Ground-space overlaps and the gap of a 5-state chain with a matrix-product ground state

On an infinite chain with the states |0⟩, |1⟩, |2⟩, |3⟩, |4⟩, Ω has amplitudes ⋯A(s₁)A(s₂)⋯, where
A(0) = [[1,0,0], [0,−1,1], [0,1,1]]
A(1) = [[0,0,0], [0,1,1], [0,1,1]]
A(2) = [[1,0,0], [0,−1,−1], [0,1,0]]
A(3) = [[0,0,1], [1,0,0], [1,0,0]]
A(4) = [[0,1,−1], [0,0,0], [1,0,0]]
In H = Σhᵢ, each h projects 2 adjacent sites on the kernel of their density matrix in Ω. Bound the bulk gap Δ.

All bounds are rounded outwards (lower ones down, upper ones up). Percentages come from the printed bounds.

The entries of A(s₁)A(s₂) give the 2-site states that occur in Ω:
(1,1): |00⟩ + |02⟩ + |20⟩ + |22⟩ + |33⟩ + |34⟩ − |44⟩
(1,2): |04⟩ + |24⟩ + |30⟩ + |31⟩ + |32⟩ − 2|40⟩ − 2|42⟩
(1,3): |03⟩ − |04⟩ + |23⟩ − |24⟩ + |30⟩ + |31⟩ − |42⟩
(2,1): |04⟩ + 2|13⟩ + |14⟩ − 2|23⟩ − |24⟩ + |30⟩ + |32⟩
(2,2): 2|00⟩ + 2|02⟩ + 2|11⟩ − 2|21⟩ + |34⟩
(2,3): |02⟩ + 2|10⟩ + 2|11⟩ − |12⟩ − 2|20⟩ − 2|21⟩ + |22⟩ + |33⟩ − |34⟩
(3,1): 2|03⟩ + |04⟩ + 2|13⟩ + |14⟩ + |23⟩ + |30⟩ + |32⟩ + |40⟩ + |42⟩
(3,2): 2|01⟩ + 2|11⟩ − |20⟩ + |21⟩ − |22⟩ + |34⟩ + |44⟩
(3,3): 2|00⟩ + 2|01⟩ − |02⟩ + 2|10⟩ + 2|11⟩ − |12⟩ + |20⟩ + |21⟩ − |22⟩ + |33⟩ − |34⟩ + |43⟩ − |44⟩
They span 9 of 25 dimensions. Products of length 2 span all 3×3 matrices and 3 sites have exactly 9 zero-energy states. So on any longer stretch those differ only by their end indices, and Ω is the infinite chain's only one.

Lower bounds. Let εₘ be the least nonzero level of m consecutive terms with open ends. Terms more than 1 apart commute, so their products are ≥ 0, and ‖h‖ ≤ 1. Squaring the block and adding its translates, as Knabe did, then gives Δ ≥ (mεₘ − 1)/(m − 1), which no length below makes positive. A semidefinite program also looks for a γ for which H² − γH splits into positive m-term pieces and positive distant products, so Δ ≥ γ.
m | largest matrix | εₘ ≥ | unknowns in the program | γ | seconds
2 | 63 | 0.0768 | 65 | fails (≈ −0.54) | 0.1
3 | 313 | 0.0943 | – | not run | 0.1

The transfer map E(X) = ΣA(s)XA(s)ᵀ is [[2,1,−1,−1,2], [1,3,1,1,3], [1,−1,0,1,2], [1,−1,1,0,2], [2,3,2,2,2]] on X₁₁,X₂₂,X₂₃,X₃₂,X₃₃ and [[−2,0,0,1], [2,1,1,0], [0,1,−2,0], [1,0,2,1]] on X₁₂,X₁₃,X₂₁,X₃₁. From (x + 1)(x − 7)(x² + x − 5)(x² + x − 1)(x³ − x² − 2x + 10) = 0 its top eigenvalue is λ = 7, with left eigenvector L = [[22,0,0], [0,24,11], [0,11,32]] and right R = [[2,0,0], [0,4,1], [0,1,4]]. The next in modulus is −2.79, so the correlation length is 1.09.

Inner products of n-site ground states are entries of Eⁿ, here block by block:
E²: [[7,13,2,2,7], [13,17,9,9,21], [6,3,3,2,5], [6,3,2,3,5], [15,13,7,7,25]]; [[5,0,2,−1], [−2,2,−1,2], [2,−1,5,0], [−1,2,−2,2]]
E³: [[45,63,22,22,75], [103,109,55,55,155], [30,25,9,10,41], [30,25,10,9,41], [107,115,55,55,147]]; [[−11,2,−6,4], [10,1,8,0], [−6,4,−11,2], [8,0,10,1]]
They fix δ = ‖G_XY G_YZ − G_XYZ‖, where G projects on the zero-energy states of adjacent stretches X, Y, Z. Following Fannes, Nachtergaele and Werner, cover the chain by blocks XY of m terms, s = |X| = |Z| sites apart. Each is at least εₘ(1 − G), and those projectors add up to an operator with gap at least 1 − 2δ. Averaging over the s placements gives Δ ≥ (s/m)εₘ(1 − 2δ):
2+1+2 sites: δ ≤ 0.653, no bound
2+2+2 sites: δ ≤ 0.248, Δ ≥ (2/3)·0.0943·0.504 ≥ 0.0316
Nachtergaele's martingale method instead sorts an excitation by the leftmost site Z at which it leaves the ground space. If YZ has n sites and m terms, X is infinite and δ√n < 1, then Δ ≥ εₘ(1 − δ√n)²/m:
∞+2+1 sites: δ ≤ 0.251, δ√3 ≤ 0.435, Δ ≥ 0.0768·0.565²/2 ≥ 0.0122
∞+3+1 sites: δ ≤ 0.102, δ√4 ≤ 0.204, Δ ≥ 0.0943·0.796²/3 ≥ 0.0199

One site has density matrix [[508,430,61,0,0], [430,780,−135,0,0], [61,−135,302,0,0], [0,0,0,244,20], [0,0,0,20,196]]/2030. A single mode Σₓe^(ikx)(Oₓ − ⟨O⟩)Ω is orthogonal to Ω, so Δ is at most its energy f/S, where f and S are the Fourier sums over all x of ⟨O₀†HOₓ⟩ and of the connected Cₓ = ⟨O₀†Oₓ⟩. Cₓ and S come from unrounded values. The 9 best distinct bounds from the |s⟩⟨t|, with k the best multiple of π/2 or π/3 for each O:
O | ⟨O⟩ | C₀, C₁, C₂ | f | k | S | Δ ≤
|0⟩⟨2| | 61/2030 | 0.148, −0.0210, 0.0120 | 0.1609 − 0.01750 cos k | π | 0.2212 | 0.807
|0⟩⟨3| | 0 | 122/1015, 141/7105, 0.0100 | 0.12986 + 0.0014057 cos k | 0 | 0.18414 | 0.713
|0⟩⟨4| | 0 | 14/145, −23/7105, 40/9947 | 0.1052 + 0.01314 cos k | π | 0.1148 | 0.802
|1⟩⟨1| | 78/203 | 0.237, 0.0719, 0.0170 | 0.2596 + 0.07658 cos k | 0 | 0.4159 | 0.809
|2⟩⟨0| | 61/2030 | 0.249, −0.0210, 0.0120 | 0.278 − 0.00471 cos k | π | 0.323 | 0.876
|2⟩⟨1| | −27/406 | 0.380, 0.00508, −0.00347 | 0.407 + 0.0571 cos k | π | 0.368 | 0.951
|3⟩⟨0| | 0 | 254/1015, 141/7105, 0.0100 | 0.289 − 0.0393 cos k | 0 | 0.314 | 0.796
|3⟩⟨1| | 0 | 78/203, 0, 78/9947 | 0.4222 − 0.04422 cos k | 0 | 0.4034 | 0.937
|4⟩⟨4| | 14/145 | 0.0872, 0.00729, −0.00241 | 0.08863 + 0.01465 cos k | π/3 | 0.1003 | 0.957
Optimizing a plane wave of one tensor that replaces the A's on 1, 2, 3 sites (36, 180, 900 parameters, 6 s) gives Δ ≤ 0.193, 0.168, 0.164 at k = π.

So 0.0316 ≤ Δ ≤ 0.164, a width of 81% of the upper bound. Overlapping blocks reach 19% of the upper bound, and the martingale method 12%.